A Delsarte–Yudin test of the roots of D₄ as a ground state of 1/r⁶ on S³

N = 24 classical particles lie on the unit sphere in ℝ⁴, and r is the chord between two. The energy E sums 1/r⁶ over all 276 pairs, and E₀ is its minimum. The candidate is the vectors in ℝ⁴ with 2 entries ±1 and any others 0, normalized.

Bounds are rounded outwards (lower ones down, upper ones up). Unlike other decimals, differences from a bound (also as percentages) use its printed value, and shares of the slack are rounded so that they add up.

A vector that shares j nonzero positions with a given one, i of them with the opposite sign, can be chosen in C(2, j) C(j, i) C(2, 2 − j) 2^(2 − j) ways, and the inner product is (j − 2i)/2.

With t = x·y = 1 − r²/2, a pair has f(t) = 1/(2 − 2t)³. The zonal polynomials of S³ are P₁ = t, P₂ = (4t² − 1)/3, P₃ = 2t³ − t, P₄ = (16t⁴ − 12t² + 1)/5, P₅ = (16t⁵ − 16t³ + 3t)/3, P₆ = (64t⁶ − 80t⁴ + 24t² − 1)/7, … Decimals are calculated from unrounded values, and then rounded.
t | partners n | f | P₂ | P₃ | P₄ | P₅
−1 | 1 | 1/64 | 1 | −1 | 1 | −1
−1/2 | 8 | 1/27 | 0 | 1/4 | −1/5 | 0
0 | 6 | 1/8 | −1/3 | 0 | 1/5 | 0
1/2 | 8 | 1 | 0 | −1/4 | −1/5 | 0
So E/N = ½ Σ n f = 15659/3456. The candidate's structure factors S_k = 1 + Σ n P_k are S₁ = 0, S₂ = 0, S₃ = 0, S₄ = 0, S₅ = 0, S₆ = 24/7, so it's a 5-design. Any configuration's S_k are sums of squares, and for h = Σ c_k P_k,
2E/N = 24c₀ − h(1) + Σ n (f − h) + Σ_(k≥1) c_k S_k.
A bound needs h ≤ f and c₁, c₂, … ≥ 0.

Interpolating f at its own −1, −1/2, −1/2, 0, 0, 1/2, 1/2 gives Newton coefficients 1/64, 37/864, 1/16, 61/432, 107/432, 247/216, 145/36, and h = 3427/3456 + (313/108) P₁ + (2315/576) P₂ + (209/54) P₃ + (6175/2304) P₄ + (97/72) P₅ + (1015/2304) P₆. It proves E₀/N ≥ 3.775, and misses the candidate by (c₆S₆)/2 ≈ 0.76.

In an ideal 5-design, the 23 partners would have Σt = −1, Σt² = 5, Σt³ = −1, Σt⁴ = 2, Σt⁵ = −1. Gauss quadrature puts them at the roots of 10t³ + 6t² − 3t − 1, that is at −0.8174, −0.2576, 0.475, with weights 3.32, 10.42, 9.26. Let h touch f nearby. The divided differences of f at −9/11, −9/11, −1/4, −1/4, 7/15, 7/15 are
order 0: 1331/64000, 1331/64000, 8/125, 8/125, 3375/4096, 3375/4096
order 1: 43923/1280000, 6083/80000, 96/625, 27147/25600, 151875/32768
order 2: 0.073432, 13651/100000, 40491/32000, 204291/40960
order 3: 44407/400000, 562287/640000, 265923/51200
order 4: 0.59739, 3.3586
order 5: 2.149
Newton's products expand as
t + 9/11 = 9/11 + P₁
(t + 9/11)² = 445/484 + (18/11) P₁ + (3/4) P₂
(t + 9/11)²(t + 1/4) = 1237/1936 + (191/121) P₁ + (249/176) P₂ + (1/2) P₃
(t + 9/11)²(t + 1/4)² = 4293/7744 + (1457/968) P₁ + (13359/7744) P₂ + (47/44) P₃ + (5/16) P₄
(t + 9/11)²(t + 1/4)²(t − 7/15) = 4553/38720 + (24799/58080) P₁ + (28049/38720) P₂ + (45103/58080) P₃ + (551/1056) P₄ + (3/16) P₅
So h = 0.77119 + 2.1465 P₁ + 2.7994 P₂ + 2.3625 P₃ + 1.308 P₄ + 0.40294 P₅. The slack f − h = (1089/4096000)(t + 9/11)²(t + 1/4)²(t − 7/15)²(10467 − 18230t + 8083t²)/(1 − t)³ is nonnegative on [−1, 1). Hence E₀/N ≥ (24c₀ − h(1))/2 ≈ (24 × 0.77119 − 125319/12800)/2, and
4.359 ≤ E₀/N ≤ 4.531.

These bounds differ by 0.172, which is 3.8% of the upper bound. Of the slack, 14.2% comes from t = −1, 23.4% from t = −1/2, 44.3% from t = 0 and 18.1% from t = 1/2. The best of 100 numerical descents has the candidate's energy, to 0.01% of the gap, so its optimality is left open here.

Lower degrees give 1.2 (degree 1, contacts at −0.043), 2.1 (degree 2, contacts at −1, 0.182), 3.53 (degree 3, contacts at −0.545, 0.387) and 4.15 (degree 4, contacts at −1, −0.369, 0.452).